The mixture A₂B₂C in a three-dimensional trap, with Gaussian forces

Two bosons A of mass 2, two bosons B of mass 4 and one particle C of mass 1 move in ℝ³, each with p²/2m + ½mx² (ħ = ω = 1). A pair at distance r has V = 0 for AA, V = −3 exp(−r²/2.25) for AB, V = −4 exp(−r²/2.25) for AC, V = 2 exp(−r²/2.25) for BB and V = −3 exp(−r²/2.25) for BC. E is the ground-state energy.

Bounds, including those on the pairs' levels, are rounded outwards (lower ones down, upper ones up). The gap and percentages come from the printed numbers.

The total mass is 4 + 8 + 1 = 13. Post's identity makes H − 3/2 a sum of pair terms ½wp² + ½kr² + V, with k = mm′/13 and w = (m + m′)²/(13mm′). Bazley's projection certifies their levels.
pair | number | k | w | √(wk) | first order | level ≥
AA | 1 | 4/13 | 4/13 | 0.30769 | 0.4615 + 0 | 0.4615
AB | 4 | 8/13 | 9/26 | 0.4615 | 0.6923 − 1.9486 | −1.5168
AC | 2 | 2/13 | 9/26 | 0.2308 | 0.3462 − 1.8590 | −2.4414
BB | 1 | 16/13 | 4/13 | 0.6154 | 0.9231 + 1.4801 | 2.2832
BC | 2 | 4/13 | 25/52 | 0.3846 | 0.5769 − 1.5463 | −1.3870
So E ≥ 1.5 + 0.4615 − 4 × 1.5168 − 2 × 2.4414 + 2.2832 − 2 × 1.3870 = −9.4793.

The internal kinetic energy of A₂ and B₂ can be reshared, since any normalized mix of pᵢ − P/N, pⱼ − P′/N′ and two species' relative momentum is conjugate to r, with P and P′ their total momenta. A share s from N bosons of total mass M gives like pairs w = 4s/M, and n unlike pairs √w = Σ√(s(N − 1)²/Mn) + √((M + M′)²/13MM′n). A gives 0.08 (was 4/13) to AA, 0.609 (was 8/13) to AB and 0.311 (was 1/13) to AC; B gives 0.699 (was 4/13) to AB, 0.031 (was 8/13) to BB and 0.27 (was 1/13) to BC (0.48 s to optimize).
pair | w, rounded down | √(wk) | first order | level ≥
AA | 0.08 × 1 ≥ 0.080000 | 0.15689 | 0.2353 + 0 | 0.2353
AB | [√(0.609 × 1/16) + √(0.699 × 1/32) + √(9/104)]² ≥ 0.40585 | 0.49975 | 0.7496 − 1.8896 | −1.4041
AC | [√(0.311 × 1/8) + √(25/104)]² ≥ 0.47259 | 0.26964 | 0.4045 − 1.6858 | −2.2073
BB | 0.031 × 1/2 ≥ 0.015500 | 0.1381 | 0.2072 + 1.8592 | 1.9504
BC | [√(0.27 × 1/16) + √(81/208)]² ≥ 0.56842 | 0.4182 | 0.6273 − 1.4767 | −1.2631
Now E ≥ 1.5 + 0.2353 − 4 × 1.4041 − 2 × 2.2073 + 1.9504 − 2 × 1.2631 = −8.8715.

From above take exp(−½Σar²), with a = 0.41 for AA, 1.2 for AB, 0.62 for AC, 1 for BB and 0.76 for BC. A pair has ⟨r²⟩ = (3/2)R and ⟨exp(−r²/2.25)⟩ = (1 + R/2.25)^(−3/2), where R is its resistance in a network of conductances a. Modes within A have stiffness 2 × 0.41 + 2 × 1.2 + 1 × 0.62 = 3.84 and within B have stiffness 2 × 1.2 + 2 × 1 + 1 × 0.76 = 5.16. Energies are rounded up.
pair | R | (3/4)a(1/m + 1/m′) | (3/4)kR | ⟨V⟩ | all such pairs
AA | 2/3.84 ≈ 0.5208 | 0.3075 | 0.1202 | 0 | 0.4277
AB | (1/2)/3.84 + (1/2)/5.16 + 1/5.483 ≈ 0.4095 | 0.6750 | 0.1890 | −2.3345 | −5.8820
AC | (1/2)/3.84 + 1/2.39443 ≈ 0.54784 | 0.6975 | 0.0633 | −2.8846 | −4.2476
BB | 2/5.16 ≈ 0.3876 | 0.3750 | 0.3578 | 1.5758 | 2.3086
BC | (1/2)/5.16 + 1/2.5054 ≈ 0.4960 | 0.7125 | 0.1145 | −2.2250 | −2.7960
With the centre of mass, E ≤ −8.6893.

So −8.8715 ≤ E ≤ −8.6893. The gap 0.1822 is 0.86% of the trial state's Σ|⟨V⟩| = 21.1, and resharing closed 77% of Post's. Gaussians of the unrounded widths overshoot the reshared levels by totals of 0.0001 for AA, 0.0077 for AB, 0.0660 for AC, 0.0132 for BB and 0.0241 for BC, leaving 0.0711 for the trial state's extra kinetic energy and rounding. Attraction wins, as E is below the free 7.5. Without the trap this state has internal energy −11.778 or less, so some of the atoms bind by themselves.

Changing only AB gives:
V for AB | A's share to AB | Post | reshared | upper
3 exp(−r²/2.25) | 0.11 | 4.923 | 5.710 | 7.663
−1.5 exp(−r²/2.25) | 0.489 | −4.858 | −4.321 | −4.098
−6 exp(−r²/2.25) | 0.742 | −19.323 | −18.480 | −18.322